Lattice gas on the oblique lattice, with V₁, V₂, V₃ and W

The infinite oblique lattice consists of the integer points (x, y), with metric R² = 3x² + 2xy + 4y². Each site has an occupation n = 0 or 1, and H = Σ V nᵢnⱼ + Σ W nᵢnⱼnₖ, counting each pair once, with couplings labelled by symmetry class. W acts on every image of the triangle (0,0), (1,0), (1,1) (2 per site).

class | R² | example | pairs per site
1 | 3 | (0,0) to (1,0) | 1
2 | 4 | (0,0) to (0,1) | 1
3 | 5 | (1,0) to (0,1) | 1

Bound the least energy per site E₀ at each density θ from 0 to 1, for (V₁, V₂, V₃, W) = (12, 5, 9, −1), (12, 2, 2, −1), (5, 3, 1, 1), (8, 8, 4, 1) and (12, 5, 7, 1).

With spatial averages θ = ⟨n⟩, P = ⟨nᵢnⱼ⟩ and T = ⟨nᵢnⱼnₖ⟩, the energy per site is E = V₁P₁ + V₂P₂ + V₃P₃ + 2WT. An inequality that holds in every state of a small cluster can be averaged over all the cluster's symmetry images. That makes it a linear constraint on these moments in any configuration, periodic or not. Below, a, b, c, … are the values on a cluster's sites, in order, and brackets give the classes of their pairs. Coexisting domains of two structures attain the chord between their points (θ, E). Kanamori's method proves a chord to be E₀ by writing E minus the chord as a sum of nonnegative terms.

For (12, 5, 9, −1), E = 12P₁ + 5P₂ + 9P₃ − 2T. A search of periodic cells suggests these structures, with moments (θ, P₁, P₂, P₃, T):
I: the empty lattice; (0, 0, 0, 0, 0); E = 0
II: particles only where x − y ≡ 0 mod 3 (3-site cell); (1/3, 0, 0, 0, 0); E = 0
III: particles only where x ≡ 0 mod 2 (2-site cell); (1/2, 0, 1/2, 0, 0); E = 5/2
IV: vacancies only where x − y ≡ 0 mod 3 (3-site cell); (2/3, 1/3, 1/3, 1/3, 1/3); E = 8
V: the full lattice; (1, 1, 1, 1, 1); E = 24

On the triangle a (0,0), b (1,0), c (1,1) [ab in class 1; abc in T], L₁ = ⟨ab(1−c)⟩ = P₁ − T ≥ 0.
Chord I–II is exact, as E = 2L₁ + 10P₁ + 5P₂ + 9P₃ ≥ 0.
On the triangle a (0,0), b (1,0), c (0,1) [ab in class 1; ac in 2; bc in 3], the integer N = a+b+c has ⟨N⟩ = 3θ and ⟨N²⟩ = 3θ + 2P₁ + 2P₂ + 2P₃, so (N−1)(N−2) ≥ 0 gives L₂ = 1 − 3θ + P₁ + P₂ + P₃ ≥ 0.
Chord II–III is exact, as E − (15θ − 5) = 2L₁ + 5L₂ + 5P₁ + 4P₃ ≥ 0.
On (1,0), (0,1) [in class 3], L₃ = ⟨(1−a)(1−b)⟩ = 1 − 2θ + P₃ ≥ 0.
On (0,0), (1,0) [in class 1], L₄ = ⟨(1−a)(1−b)⟩ = 1 − 2θ + P₁ ≥ 0.
Chord III–IV is exact, as E − (33θ − 14) = 2L₁ + 5L₂ + 4L₃ + 5L₄ ≥ 0.
On (0,0), (0,1) [in class 2], L₅ = ⟨(1−a)(1−b)⟩ = 1 − 2θ + P₂ ≥ 0.
Chord IV–V is exact, as E − (48θ − 24) = 2L₁ + 9L₃ + 10L₄ + 5L₅ ≥ 0.

So at chemical potential μ the ground state has θ = 1/3 for 0 < μ < 15, θ = 1/2 for 15 < μ < 33 and θ = 2/3 for 33 < μ < 48. A linear program at fixed θ also bounds E₀, starting from the range that the one-site moment leaves each term alone (Fréchet's inequalities). The table gives its bound at the θ of II, III and IV as larger clusters are admitted, and the worst gap there, relative to the 15/4 by which III beats a random arrangement with the same θ, which has E = 25/4.

θ | 1/3 | 1/2 | 2/3 | gap
each term alone (Fréchet) | −2/3 | −1 | 22/3 | 93%
plus L on ≤ 3 sites | 0 | 5/2 | 8 | 0

For (12, 2, 2, −1), E = 12P₁ + 2P₂ + 2P₃ − 2T. The candidates are:
I: θ = 0, E = 0
II: θ = 1/3, E = 0
VI: particles only where x + y ≡ 0 mod 2 (2-site cell); (1/2, 0, 0, 1/2, 0); E = 1
IV: θ = 2/3, E = 14/3
V: θ = 1, E = 14

Chord I–II is exact, as E = 2L₁ + 10P₁ + 2P₂ + 2P₃ ≥ 0.
Chord II–VI is exact, as E − (6θ − 2) = 2L₁ + 2L₂ + 8P₁ ≥ 0.
Chord VI–IV is exact, as E − (22θ − 10) = 2L₁ + 2L₂ + 8L₄ ≥ 0.
Chord IV–V is exact, as E − (28θ − 14) = 2L₁ + 2L₃ + 10L₄ + 2L₅ ≥ 0.
So θ = 1/3 for 0 < μ < 6, θ = 1/2 for 6 < μ < 22 and θ = 2/3 for 22 < μ < 28. At θ = 1/2 the linear program's bound, with Fréchet's inequalities always kept, drops from 1 to 0 without L₁ and 0 without L₂. No other single L matters there.

For (5, 3, 1, 1), E = 5P₁ + 3P₂ + P₃ + 2T. The candidates are:
I: θ = 0, E = 0
II: θ = 1/3, E = 0
VI: θ = 1/2, E = 1/2
VII: vacancies only where x + y ≡ 0 mod 3 (3-site cell); (2/3, 1/3, 1/3, 2/3, 0); E = 10/3
VIII: vacancies only where 2x + y ≡ 0 mod 4 (4-site cell); (3/4, 1/2, 1/2, 1/2, 1/4); E = 5
V: θ = 1, E = 11

Chord I–II is exact, as E = 5P₁ + 3P₂ + P₃ + 2T ≥ 0.
Chord II–VI is exact, as E − (3θ − 1) = L₂ + 4P₁ + 2P₂ + 2T ≥ 0.
On the parallelogram a (0,0), b (1,0), c (0,1), d (1,1), add these lines, whose means follow the arrows:
  −2(a + d) − 3(b + c) → −10θ
  ab + cd → 2P₁
  ac + bd → 2P₂
  2bc → 2P₃
  abd + acd → 2T
Over 2⁴ states the least sum is −4, so L₆ = 2 − 5θ + P₁ + P₂ + P₃ + T ≥ 0.
Chord VI–VII is exact, as E − (17θ − 8) = 4L₄ + 2L₅ + L₆ + T ≥ 0.
On (0,0), (1,0), (1,1) [ab in 1; bc in 2; abc in T], L₇ = ⟨b(1−a)(1−c)⟩ = θ − P₁ − P₂ + T ≥ 0.
Chord VII–VIII is exact, as E − (20θ − 10) = 5L₄ + 3L₅ + L₆ + L₇ ≥ 0.
Chord VIII–V is exact, as E − (24θ − 13) = L₃ + 7L₄ + 5L₅ + 2L₇ ≥ 0.
So θ = 1/3 for 0 < μ < 3, θ = 1/2 for 3 < μ < 17, θ = 2/3 for 17 < μ < 20 and θ = 3/4 for 20 < μ < 24.

For (8, 8, 4, 1), E = 8P₁ + 8P₂ + 4P₃ + 2T. The candidates are:
I: θ = 0, E = 0
II: θ = 1/3, E = 0
VI: θ = 1/2, E = 2
IV: θ = 2/3, E = 22/3
VIII: θ = 3/4, E = 21/2
V: θ = 1, E = 22

Chord I–II is exact, as E = 8P₁ + 8P₂ + 4P₃ + 2T ≥ 0.
Chord II–VI is exact, as E − (12θ − 4) = 4L₂ + 4P₁ + 4P₂ + 2T ≥ 0.
Chord VI–IV is exact, as E − (32θ − 14) = 2L₂ + 4L₄ + 4L₅ + 2L₆ ≥ 0.
Chord IV–VIII is exact, as E − (38θ − 18) = 2L₃ + 6L₄ + 6L₅ + 2L₆ ≥ 0.
Chord VIII–V is exact, as E − (46θ − 24) = 4L₃ + 10L₄ + 10L₅ + 2L₇ ≥ 0.
So θ = 1/3 for 0 < μ < 12, θ = 1/2 for 12 < μ < 32, θ = 2/3 for 32 < μ < 38 and θ = 3/4 for 38 < μ < 46.

For (12, 5, 7, 1), E = 12P₁ + 5P₂ + 7P₃ + 2T. The candidates are:
I: θ = 0, E = 0
II: θ = 1/3, E = 0
III: θ = 1/2, E = 5/2
IV: θ = 2/3, E = 26/3
VIII: θ = 3/4, E = 25/2
V: θ = 1, E = 26

Chord I–II is exact, as E = 12P₁ + 5P₂ + 7P₃ + 2T ≥ 0.
Chord II–III is exact, as E − (15θ − 5) = 5L₂ + 7P₁ + 2P₃ + 2T ≥ 0.
Chord III–IV is exact, as E − (37θ − 16) = 3L₂ + 2L₃ + 7L₄ + 2L₆ ≥ 0.
Chord IV–VIII is exact, as E − (46θ − 22) = 5L₃ + 10L₄ + 3L₅ + 2L₆ ≥ 0.
Chord VIII–V is exact, as E − (54θ − 28) = 7L₃ + 14L₄ + 7L₅ + 2L₇ ≥ 0.
So θ = 1/3 for 0 < μ < 15, θ = 1/2 for 15 < μ < 37, θ = 2/3 for 37 < μ < 46 and θ = 3/4 for 46 < μ < 54.

The searches whose results were kept took 0.04 s, with candidate clusters and inequalities already listed.